Ground state of 15 particles with the inverse-cube repulsion 1/r³ in a 3D harmonic trap

15 identical classical particles move in 3 dimensions, each with the energy U = ρ²/2 at distance ρ from the centre. Each of the 105 pairs adds v = 1/r³, with r the straight-line distance. Enclose the lowest energy E₀ over all configurations.

Bounds, including the cost of any other n, are rounded outwards (lower ones down, upper ones up). Gaps come from the printed bounds.

The tangent in r² at r = 2.15 gives v ≥ 0.25155 − 0.032652r² (rounded outwards). As Σ_pairs r² ≤ 15 Σρ², each particle is left with U − 0.48978ρ² ≥ 0, and E₀ ≥ 26.41.

The best of 600 numerical descents (point group D6d), with its particles grouped by ρ, and with distances and energies from the unrounded positions:
particles | ρ | nearest r | ΣU | Σv within
1 | 0 | 1.631 | 0 | 0
14 | 1.63 to 1.7 | 1.52 to 1.63 | 20.012 | 10.441
Pairs between rows add 2.901. The total, verified and rounded up, gives E₀ ≤ 33.36.

Let K(x, x′) = Σ_m K_m(ρ, ρ′) P_m(cos γ), with Legendre polynomials of the angle γ at the centre. If each K_m is a positive semidefinite form in a few functions of ρ, then Σ_ij K, with i = j included, is a sum of squares. Subtracting it and sharing the one-body terms among the pairs gives E₀ ≥ 105 min [v − 2K(x, x′) + W(x) + W(x′)] with W = [U − K(x, x)]/14. With functions adapted to the trial configuration above, a semidefinite program picks K at sampled positions, and the minimum is then bounded rigorously on small cells, and far out by the growth of U. Its dual, the relaxed optimum, is a pair distribution that no configuration need have. The table gives its (uncertified) particle count and mean ρ in zones cut midway between the rows above. Gaps are relative to 15a|v′(a)| = 12.8, with a = 1.52 the median nearest distance.
functions for m = 0, 1, … | relaxed optimum | lower bound | gap | seconds
3 1 1 | 0.95 at 0.22, 14.05 at 1.5 | 28.66 | 37% | 5.9
4 2 1 1 1 | 0.07 at 0.39, 14.93 at 1.52 | 31.40 | 15% | 4.2
4 3 2 2 1 1 | 1.02 at 0.06, 13.98 at 1.68 | 33.16 | 1.6% | 4.7
5 3 3 2 2 2 1 1 | 1.01 at 0.01, 13.99 at 1.69 | 33.22 | 1.1% | 5.4
6 4 4 3 3 2 2 1 1 1 1 | 1 at 0.01, 14 at 1.69 | 33.24 | 0.94% | 8.8

A harmonic costs nothing on a thin shell where its own sum vanishes. On the trial's largest row, the unrounded angles give Σ_ij P_m(cos γ) = 0, 0.17, 0, 0.15, 0, 35.19, 44.36, 0.18, 1.19, 2.33 for m = 1 to 10. Of the best kernel's gap of 0.12 (with shares from unrounded values), 25% is the trial's Σ_ij K, led by m = 2 (17%) and m = 4 (5%). Passing from sampled positions to whole cells loses 3%, and the rest is pairs above the minimum.

The number n of particles with ρ < 0.8125 is 1 in the trial and 1 in the best kernel's relaxed optimum. Once n is fixed, pairs with two, one or no particles there can have separate minima. For n = 1 a new kernel gives 14 × 0.31776 + 91 × 0.31645 ≥ 33.24. One more kernel is made for n = 0 and one for n = 2 to 15 together (25 s in all), and each n takes the best bound from any kernel, the earlier ones included:
n | E, at least
0 | 33.67
1 | 33.24
2 | 33.57
3 | 33.93
4 to 15 | 34.27
Every ground state thus has n = 1, and any other n costs at least 0.21 more. In all, 33.24 ≤ E₀ ≤ 33.36, a gap of 0.94% against the tangent's 54%.